The best shape of cluster for the t–J–V model on the diamond lattice at n = 2/3

Spin-½ electrons move on an infinite three-dimensional lattice with sites A and B in each cell, and the operators c are projected so that no site is doubly occupied. Each cell's bonds, with the far end's cell offset in brackets, are A–B, B–A(1,0,0), B–A(0,1,0), B–A(0,0,1). Each site has four bonds.

  H = Σ_bonds [−t T_ij + V n_i n_j + J(S_i·S_j − (1/4) n_i n_j)],

with T_ij = Σ_σ (c†_iσ c_jσ + h.c.), n_i = n_i↑ + n_i↓ and S_i the spin at i. Here t = 1, V = 0.5 and J = 1. There are n = 2/3 electrons per site, or 4/3 per cell, and e is the ground-state energy per site.

Which of these clusters of eight sites gives the highest lower bound on e? Sites are named by position, so B100 is site B of cell (1,0,0).
  (a) A010 B010 A011 B011 A020 B101 B110 A111
  (b) A010 B010 A011 B011 A100 B100 A101 A110
  (c) A011 B011 A012 B100 A101 B101 A110 A111
  (d) A000 B000 A001 B001 A010 A011 A100 A101
  (e) A001 B001 A010 B010 A011 A100 B100 A101
  (f) A011 B011 A012 A021 B101 B110 A111 B111
  (g) A001 B001 A010 B010 A011 B100 A101 A110
  (h) A011 B011 B100 A101 B101 A110 B110 A111
  (i) B000 A001 B001 A010 B010 B100 A101 A110

Bounds are rounded outwards (lower ones down, upper ones up), and a tiny safety margin can shift even round values. Gaps come from the printed numbers.

Averaging a ground state over the lattice's symmetries keeps its energy and gives equivalent terms equal means. All sites are equivalent. So if a cluster operator h has the same total coefficient, for each type of term, as one cell of H − μ Σ n_i, then 2e − (4/3)μ = ⟨h⟩, which is at least the lowest level λ of h over all sectors of particle number and Sᶻ. Each bound has its own best μ, and a cluster's means refer to a mixture of the lowest states of h with the right density. A cell has four bonds, so with the sites numbered as listed, equal weights are:
cluster | bonds | shape | weight of a bond | of a site
(a) | 12 23 25 34 48 68 78 | tree | 4/7 | 1/4
(b) | 12 23 28 34 56 67 68 | tree | 4/7 | 1/4
(c) | 12 23 28 45 47 56 68 | tree | 4/7 | 1/4
(d) | 12 23 25 27 34 46 48 | tree | 4/7 | 1/4
(e) | 12 25 28 34 45 67 78 | tree | 4/7 | 1/4
(f) | 12 23 24 27 57 67 78 | tree | 4/7 | 1/4
(g) | 12 25 27 34 45 48 67 68 | 6-ring, two dangling sites | 1/2 | 1/4
(h) | 12 28 34 36 45 58 67 78 | 6-ring, two dangling sites | 1/2 | 1/4
(i) | 12 14 23 37 45 58 67 68 | 8-ring | 1/2 | 1/4

Upper bounds come from trial states. Uncorrelated sites, filled at random, have energy 2/9. A Fermi sea with one fixed spin direction on each site in a doubled cell (a net spin of 0.15 per site, densities that differ by up to 0.45 on equivalent sites) gives e ≤ −0.3951. Separate rods holding 3/4 of the bonds, in matrix-product states of bond dimension 120, give e ≤ −0.6074. A gap is the distance from a lower bound to −0.6074, relative to the energy 2/9 + 0.6074 ≈ 0.8296 gained over the uncorrelated sites.

Each bound is at its best μ. N lists the particle numbers in one optimal mixture, with uncertified probabilities.
cluster | equal weights | optimized weights | gap | N | seconds
(a) | −1.2816 | −1.2017 | 72% | 5 (0.67), 6 (0.33) | 0.5
(b) | −1.2833 | −1.1916 | 70% | 5 (0.67), 6 (0.33) | 1
(c) | −1.3205 | −1.2306 | 75% | 4 (0.01), 5 (0.65), 6 (0.34) | 1
(d) | −1.1817 | −1.0623 | 55% | 4 (0.262), 5 (0.143), 6 (0.595) | 1
(e) | −1.3364 | −1.2051 | 72% | 5 (0.67), 6 (0.33) | 0.8
(f) | −1.1382 | −1.0226 | 50% | 4 (0.33), 6 (0.67) | 0.5
(g) | −1.1961 | −1.1304 | 63% | 5 (0.67), 6 (0.33) | 0.6
(h) | −1.2098 | −1.1445 | 65% | 5 (0.67), 6 (0.33) | 0.8
(i) | −1.2528 | −1.2528 | 78% | 5 (0.67), 6 (0.33) | 0.3

Cluster (f) is best either way. More bonds do not settle it: (g) has 8, against 7 in (f). Reweighting helps (e) most, by 0.1313.

The weights of (d), at μ = 1.61, round to
  h = −2.63(T_12 + T_25 + T_27)/3 − 1.04 T_23 − 0.22 T_34 − 0.11(T_46 + T_48)/2 + 2.74(S_1·S_2 + S_2·S_5 + S_2·S_7)/3 + 1.07 S_2·S_3 + 0.15 S_3·S_4 + 0.04(S_4·S_6 + S_4·S_8)/2 + 0.77(n_1 n_2 + n_2 n_5 + n_2 n_7)/3 + 0.32 n_2 n_3 − 0.11 n_3 n_4 + 0.02(n_4 n_6 + n_4 n_8)/2 − 1.12(n_1 + n_5 + n_7)/3 − 1.63 n_2 − 0.41 n_3 − 0.02 n_4 − 0.04(n_6 + n_8)/2.
With 0, 1, 2, … electrons the lowest levels are about 0.00, −2.95, −4.03, −4.22, −4.271, −4.271, −4.272, −4.22, −3.72. The proved minimum gives e ≥ [−4.2717 + 1.61 × 4/3]/2 ≥ −1.0626. A separate certificate, not shown, has less rounded coefficients, and its own minimum over all particle numbers gives −1.0623.

For (f), at μ = 1.52, h is the sum over rows of the coefficient times the average of the operators.
operators | equal share | mean at equal shares (uncertified) | optimized coefficient, rounded
T_ij, total −4:
  T_12, T_23, T_24, T_57, T_67, T_78 | 6/7 | 0.57 | −2.76
  T_27 | 1/7 | 0.26 | −1.24
S_i·S_j, total 4:
  S_1·S_2, S_2·S_3, S_2·S_4, S_5·S_7, S_6·S_7, S_7·S_8 | 6/7 | −0.13 | 2.74
  S_2·S_7 | 1/7 | −0.02 | 1.26
n_i n_j, total 1:
  n_1 n_2, n_2 n_3, n_2 n_4, n_5 n_7, n_6 n_7, n_7 n_8 | 6/7 | 0.30 | 0.91
  n_2 n_7 | 1/7 | 0.26 | 0.09
n_i, total −3.04:
  n_1, n_3, n_4, n_5, n_6, n_8 | 3/4 | 0.71 | −1.26
  n_2, n_7 | 1/4 | 0.53 | −1.78
The levels are about 0.00, −2.42, −3.59, −3.82, −4.073, −4.068, −4.071, −3.96, −3.55. The proved minimum gives e ≥ [−4.0728 + 1.52 × 4/3]/2 ≥ −1.0231. A separate certificate with less rounded coefficients gives −1.0226. Equal weights let ⟨T_12⟩ exceed ⟨T_27⟩ by 0.31, and the optimum brings both to about 0.47.

The gap 0.4152 of (f) splits among the terms of H by the difference of their uncertified means:
term | coefficient per site | mean in the bound | in the best trial state | part of the gap
T_ij | −2 | 0.473 | 0.314 | 0.318
S_i·S_j | 2 | −0.137 | −0.093 | 0.088
n_i n_j | 0.5 | 0.393 | 0.410 | 0.009

Two shapes can share H, each adding its own λ. Pairing (f) with (a), (b), (c), (d), (e), (g), (h) or (i) gains nothing at this precision.

Result: −1.0226 ≤ e ≤ −0.6074, a gap of 50%. The lower bound comes from the separate certificate for cluster (f). The best mean-field energy found, −0.3951, is too high by 0.2123 to 0.6275.

With J and V set to zero, the optimized bounds become (a) −1.0937, (b) −1.0840, (c) −1.1069, (d) −1.0147, (e) −1.0904, (f) −0.9854, (g) −1.0699, (h) −1.0753 and (i) −1.1127, so the lead is unchanged.